A particle in a wavy disc with the harmonics 3, 5 and 6

A hard wall follows (0.6ρ cos t, ρ sin t), with ρ = 1 + 0.1 cos 3t − 0.05 cos 5t + 0.02 cos 6t. Bound the lowest eigenvalue λ of the continuum −∇² inside.

Bounds, including those on the sums u and v, are rounded outwards (lower ones down, upper ones up). Percentages come from the printed bounds.

The area is 0.60387π, so Faber–Krahn gives λ ≥ 9.576. In polar coordinates, these two sums solve −∇²ψ = k²ψ exactly, for k = 3.28 and 3.39:

u = J₀(3.28r) + 0.12 J₁(3.28r) cos θ − 0.66 J₂(3.28r) cos 2θ + 0.15 J₃(3.28r) cos 3θ + 0.46 J₄(3.28r) cos 4θ − 2.6 J₅(3.28r) cos 5θ + 4 J₆(3.28r) cos 6θ
v = J₀(3.39r) + 0.14 J₁(3.39r) cos θ − 0.55 J₂(3.39r) cos 2θ + 0.08 J₃(3.39r) cos 3θ + 0.12 J₄(3.39r) cos 4θ − 1.5 J₅(3.39r) cos 5θ + 2.9 J₆(3.39r) cos 6θ

Along the part of the wall that symmetry doesn't repeat, with each term rounded to three decimals and left out if that gives zero:

t | r, θ | u on the wall | v on the wall
0° | 0.642, 0.0° | 0.163 + 0.068 − 0.248 + 0.022 + 0.019 − 0.023 + 0.006 = 0.007 | 0.124 + 0.078 − 0.215 + 0.013 + 0.006 − 0.016 + 0.006 = −0.004
15° | 0.671, 24.1° | 0.109 + 0.061 − 0.174 + 0.007 − 0.002 + 0.014 − 0.007 = 0.008 | 0.069 + 0.070 − 0.150 + 0.004 − 0.001 + 0.010 − 0.006 = −0.004
30° | 0.738, 43.9° | −0.008 + 0.045 − 0.011 − 0.020 − 0.030 + 0.034 − 0.002 = 0.008 | −0.049 + 0.050 − 0.009 − 0.012 − 0.009 + 0.023 − 0.001 = −0.007
45° | 0.795, 59.0° | −0.101 + 0.029 + 0.143 − 0.036 − 0.022 − 0.026 + 0.021 = 0.008 | −0.141 + 0.032 + 0.121 − 0.020 − 0.006 − 0.017 + 0.018 = −0.013
60° | 0.820, 70.9° | −0.138 + 0.017 + 0.243 − 0.032 + 0.010 − 0.070 + 0.011 = 0.041 | −0.177 + 0.019 + 0.206 − 0.018 + 0.003 − 0.046 + 0.009 = −0.004
75° | 0.862, 80.9° | −0.196 + 0.008 + 0.300 − 0.019 + 0.041 − 0.062 − 0.019 = 0.053 | −0.232 + 0.008 + 0.253 − 0.011 + 0.012 − 0.041 − 0.017 = −0.028
90° | 0.980, 90.0° | −0.324 + 0.319 + 0.074 − 0.066 = 0.003 | −0.349 + 0.262 + 0.021 − 0.056 = −0.122
105° | 1.095, 99.1° | −0.391 − 0.002 + 0.280 + 0.027 + 0.081 + 0.165 − 0.067 = 0.093 | −0.400 − 0.001 + 0.223 + 0.015 + 0.023 + 0.108 − 0.057 = −0.089
120° | 1.049, 109.1° | −0.371 − 0.006 + 0.241 + 0.048 + 0.021 + 0.195 + 0.039 = 0.167 | −0.387 − 0.005 + 0.195 + 0.027 + 0.006 + 0.128 + 0.033 = −0.003
135° | 0.854, 121.0° | −0.185 − 0.025 + 0.148 + 0.041 − 0.027 + 0.035 + 0.031 = 0.018 | −0.222 − 0.027 + 0.125 + 0.023 − 0.008 + 0.024 + 0.027 = −0.058
150° | 0.675, 136.1° | 0.102 − 0.048 − 0.010 + 0.016 − 0.022 − 0.023 − 0.001 = 0.014 | 0.061 − 0.055 − 0.009 + 0.009 − 0.007 − 0.015 − 0.001 = −0.017
165° | 0.598, 155.9° | 0.246 − 0.063 − 0.152 − 0.006 − 0.002 − 0.008 − 0.004 = 0.011 | 0.208 − 0.073 − 0.132 − 0.003 − 0.006 − 0.003 = −0.009
180° | 0.582, 180.0° | 0.277 − 0.070 − 0.219 − 0.017 + 0.013 + 0.015 + 0.004 = 0.003 | 0.239 − 0.081 − 0.191 − 0.010 + 0.004 + 0.010 + 0.003 = −0.026

A fine grid with a bound on the second derivative proves u ≥ 0.0011 and v ≤ −0.0027 on the whole wall. As v(0) = 1, a nodal domain of v lies inside, so λ ≤ 3.39² = 11.4921. If u were negative somewhere inside, that nodal domain would have the level 3.28², and so by Faber–Krahn an area of at least 0.5375π. For r ≤ 0.3, |Jₘ(x)| ≤ (x/2)ᵐ/m! gives u ≥ J₀(0.984) − 0.144 > 0. The remaining area 0.51387π is too small. So u is positive, and by Barta λ ≥ 3.28² = 10.7584. Linear programs for the coefficients, which must leave a margin for the gaps in the grid, give:

highest order | lower | upper | gap/upper | time
0 | 4.7 | 17.1 | 73% | 0.2 s
1 | 5.4 | 15.5 | 65% | 0.3 s
2 | 9.4 | 12.0 | 22% | 0.3 s
4 | 10.1 | 11.9 | 15% | 0.4 s
7 | 10.82 | 11.43 | 5.3% | 0.5 s
11 | 11.02 | 11.20 | 1.6% | 1.0 s
17 | 11.070 | 11.148 | 0.70% | 1.8 s

The best lower bound, 11.070, beats Faber–Krahn by 16%.